The spin of three strongly repelling electrons on a seven-site cluster with nine bonds

The seven sites have one orbital each, and the nine bonds are 1–2–…–7, 1–6, 2–7 and 3–5. The Hamiltonian is H = −t Σ hᵢⱼ + U Σ nᵢ↑nᵢ↓, where hᵢⱼ = Σσ (c†ᵢσ cⱼσ + h.c.) hops along a bond. Here t = −1, so energies are in units of |t|.

This finite Hubbard model holds three electrons, and E(S) is its lowest energy with total spin S. Which spin does the ground state have at large U, and from which U on can that be proved?

Each U that suffices for the proof is rounded up, as are bounds marked ≤, and any U up to which a trial state wins is rounded down. Ratios and percentages come from the printed numbers.

The one-electron levels are −2.226283, −1.618034, −0.910233, 0, 0.618034, 1.493910 and 2.642607. The fully polarized state fills the lowest three, for an energy of −4.7546 at any U. Let T be the hopping, P project on states with no doubly occupied site, and Q = 1 − P. At U = ∞ only PTP is left.

S | multiplets in P | in Q | lowest of T | lowest of PTP
1/2 | 70 | 42 | −6.0706 | −4.7276
3/2 | 35 | 0 | −4.7546 | −4.7546

The quartet wins at U = ∞, and since that state feels no repulsion, its energy E* ≈ −4.7546 is an upper bound at every U. For another spin, let γ be the height of PTP above E*, and κ the depth of T below E*, so that Q(H − E*)Q ≥ U − κ. With B = QTP, the Schur complement shows that this spin lies above E* once U > κ + ‖B(PTP − E*)⁻¹B†‖, and more crudely once U > κ + ‖B‖²/γ. For S = 1/2 the crude value is about 1.3160 + 11.67/0.0270. Keeping all of QHQ gives the exact U at which the spin passes E*. Each value is rounded up and verified (0.01 s in all), and covers every larger U.

S | κ | γ | ‖B‖² | U that suffices: crude | with the resolvent | with all of QHQ
1/2 | 1.3160 | 0.0270 | 11.67 | 434 | 145 | 140

So the ground state is a quartet for every U ≥ 140. The crude test asks for 3.1 times that, and the resolvent for 1.04 times. Trial states show where full polarization fails. Moving the top electron to the lowest orbital with its spin reversed gains 1.3161, and costs U times the double occupancy Σ⟨nᵢ↑⟩⟨nᵢ↓⟩ = 2×0.195×0.195 + 2×0.380×0.242 + 2×0.406×0.045 + 0.036×0.036 ≈ 0.298. A Gutzwiller factor g on the doubly occupied amplitudes trades one for the other.

g | ⟨T⟩ − E* ≤ | double occupancy ≤ | beats E* for U <
1 | −1.3160 | 0.29793 | 4.41
0.7 | −1.1883 | 0.17214 | 6.90
0.5 | −0.9286 | 0.09592 | 9.68
0.3 | −0.5071 | 0.03679 | 13.78
0.2 | −0.2374 | 0.01670 | 14.21
0.1 | 0.0664 | 0.00423 | never

The best state with one reversed spin beats E* up to U = 139. The threshold for full polarization therefore lies between 139 and 140. The table's best Gutzwiller state gets to 10% of the latter. Uncertified values of E(S) − E*, for the spins that depend on U, are:

U | S = 1/2
5 | −0.533
10 | −0.305
20 | −0.152
50 | −0.048
100 | −0.011
200 | 0.008
500 | 0.019

Other electron numbers N < 7 go the same way.

N | E* | other S | κ | γ | ‖B‖² | U with the resolvent | with all of QHQ
2 | −3.8443 (S = 1) | 0 | 0.6083 | 0.1176 | 10.81 | 18.6 | 14.1
4 | −5.2761 (S = 1) | 0 | 2.4125 | 0.7741 | 18.71 | 12.7 | 7.77
4 | the same | 2 | −0.5216 | 0.5216 | 0.00 | 0 | 0
5 | −4.3871 (S = 1/2) | 3/2 | 2.5937 | 0.0646 | 12.04 | 65.2 | 60.8
5 | the same | 5/2 | −0.2506 | 0.2506 | 0.00 | 0 | 0
6 | −2.6426 (S = 3) | 0 | 6.8665 | 0.0784 | 21.99 | 169 | 162
6 | the same | 1 | 5.9563 | 0.0730 | 18.47 | 159 | 153
6 | the same | 2 | 3.7202 | 0.0465 | 11.50 | 59.1 | 55.1